The hyperfine ground state of a colour centre with 24 nuclei

A spin 1/2, S₁, has H = Σ A S₁·I (model values, MHz) with 1 × ¹⁵N (I = 1/2, A = 40), 3 × ¹³C (I = 1/2, A = 30), 6 × ¹³C (I = 1/2, A = 15), 6 × ¹³C (I = 1/2, A = 12), 6 × ¹³C (I = 1/2, A = 3) and 2 × ¹³C (I = 1/2, A = 1). Bound the lowest energy E₀.

Bounds are rounded outwards (lower ones down, upper ones up), term by term in the sums for δ. Errors come from the printed bounds.

E₀ is at least the sum of the minima of H's parts, and for spins a ≤ b a dot product lies between −a(b+1) and ab. Nucleus by nucleus, E₀ ≥ −40×(1/2)×(1/2 + 1) − 3×30×(1/2)×(1/2 + 1) − 6×15×(1/2)×(1/2 + 1) − 6×12×(1/2)×(1/2 + 1) − 6×3×(1/2)×(1/2 + 1) − 2×1×(1/2)×(1/2 + 1) = −234.

Call the groups' total spins S₂ to S₇. A star of bonds has no sign problem, so by Perron–Frobenius the ground state has each at its largest size, K = 1/2 for S₂, 3×1/2 = 3/2 for S₃, 6×1/2 = 3 for S₄, 6×1/2 = 3 for S₅, 6×1/2 = 3 for S₆ and 2×1/2 = 1 for S₇. Lieb–Mattis gives its total spin, S = |1/2 + 3/2 + 3 + 3 + 3 + 1 − 1/2| = 23/2. The collinear state gives E₀ ≤ −(1/2)×(40×1/2 + 30×3/2 + 15×3 + 12×3 + 3×3 + 1×1) = −78, and group by group E₀ ≥ −40×(1/2)×(1/2 + 1) − 30×(1/2)×(3/2 + 1) − 15×(1/2)×(3 + 1) − 12×(1/2)×(3 + 1) − 3×(1/2)×(3 + 1) − 1×(1/2)×(1 + 1) = −128.5.

Slice the couplings into nested layers, each with one coupling to a sum of spins S(…):
  10 S₁·S₂ ≥ −10×(1/2)×(1/2 + 1) = −7.5
  15 S₁·S(2,3) ≥ −15×(1/2)×(2 + 1) = −22.5
  3 S₁·S(2,3,4) ≥ −3×(1/2)×(5 + 1) = −9
  9 S₁·S(2,3,4,5) ≥ −9×(1/2)×(8 + 1) = −40.5
  2 S₁·S(2…6) ≥ −2×(1/2)×(11 + 1) = −12
  S₁·S(2…7) ≥ −1×(1/2)×(12 + 1) = −6.5
So E₀ ≥ −98.

For spin 1/2 and A > 0 the ground state has every group up and the central spin down, mixed with single flip-flops. Its energy is −ΣAK/2 − δ, where the secular equation reads δ = Σ A²K/(2ΣAK + 2δ − A). Here 2ΣAK = 312 and A²K = 40²×1/2 = 800, 30²×3/2 = 1350, 15²×3 = 675, 12²×3 = 432, 3²×3 = 27, 1²×1 = 1. The right side falls with δ, so upper and lower bounds alternate, starting from half the largest A:
  δ ≤ 20 gives δ ≥ 800/312 + 1350/322 + 675/337 + 432/340 + 27/349 + 1/351 ≥ 2.56 + 4.19 + 2 + 1.27 + 0.07 + 0.002 = 10.092
  δ ≥ 10.092 gives δ ≤ 800/292.184 + 1350/302.184 + 675/317.184 + 432/320.184 + 27/329.184 + 1/331.184 ≤ 2.74 + 4.47 + 2.13 + 1.35 + 0.09 + 0.004 = 10.784
  δ ≤ 10.784 gives δ ≥ 800/293.568 + 1350/303.568 + 675/318.568 + 432/321.568 + 27/330.568 + 1/332.568 ≥ 2.725 + 4.447 + 2.118 + 1.343 + 0.081 + 0.003 = 10.717
  δ ≥ 10.717 gives δ ≤ 800/293.434 + 1350/303.434 + 675/318.434 + 432/321.434 + 27/330.434 + 1/332.434 ≤ 2.727 + 4.45 + 2.12 + 1.344 + 0.082 + 0.004 = 10.727
So E₀ ≥ −(312/4 + 10.727) = −88.727, and E₀ ≤ −88.717.

From above, couple spins of sizes a and b to c (a ⊗ b → c), step by step. In a coupled state Sᵢ acts as gᵢS(X) (projection theorem), with g = 1 at first. Joining X to Y adds the energy G times the product S(X)·S(Y), where G = Σ A gᵢgⱼ over the bonds between them:
  Align S(2,3,4,5) to 8: g = 1/16 for spin 1/2, 3/16 for spin 3/2 and 3/8 for spin 3.
  Align S(6,7) to 4: g = 1/4 for spin 1 and 3/4 for spin 3.
  S₁ with S(2,3,4,5), 1/2 ⊗ 8 → 15/2: product (63.75 − 0.75 − 72)/2 = −4.5, G = 40×(1/16) + 30×(3/16) + 15×(3/8) + 12×(3/8) = 18.25, energy −82.125; g scales by (0.75 − 4.5)/63.75 = −1/17 and 18/17.
  S(1…5) with S(6,7), 15/2 ⊗ 4 → 23/2: product (143.75 − 63.75 − 20)/2 = 30, G = 3×(−1/17)×(3/4) + 1×(−1/17)×(1/4) = −5/34, energy −75/17.
So E₀ ≤ −82.125 − 75/17 < −86.536, with S = 23/2.

Diagonalizing 7 states certifies −88.7235 ≤ E₀ ≤ −88.7234 MHz. Measured from the upper end, and relative to the 10.7234 that it gains below the collinear state, the errors are 1355% for nuclei, 371% for groups, 87% for layers, 0.034% for δ's lower bound on E₀ and 20% for the coupled state. At total Sᶻ = 23/2, ⟨Sᶻ⟩ ≈ −0.434 for S₁, 0.483 for S₂, 1.473 for S₃, 2.988 for S₄, 2.992 for S₅, 3.000 for S₆ and 1.000 for S₇, which add up to it apart from rounding.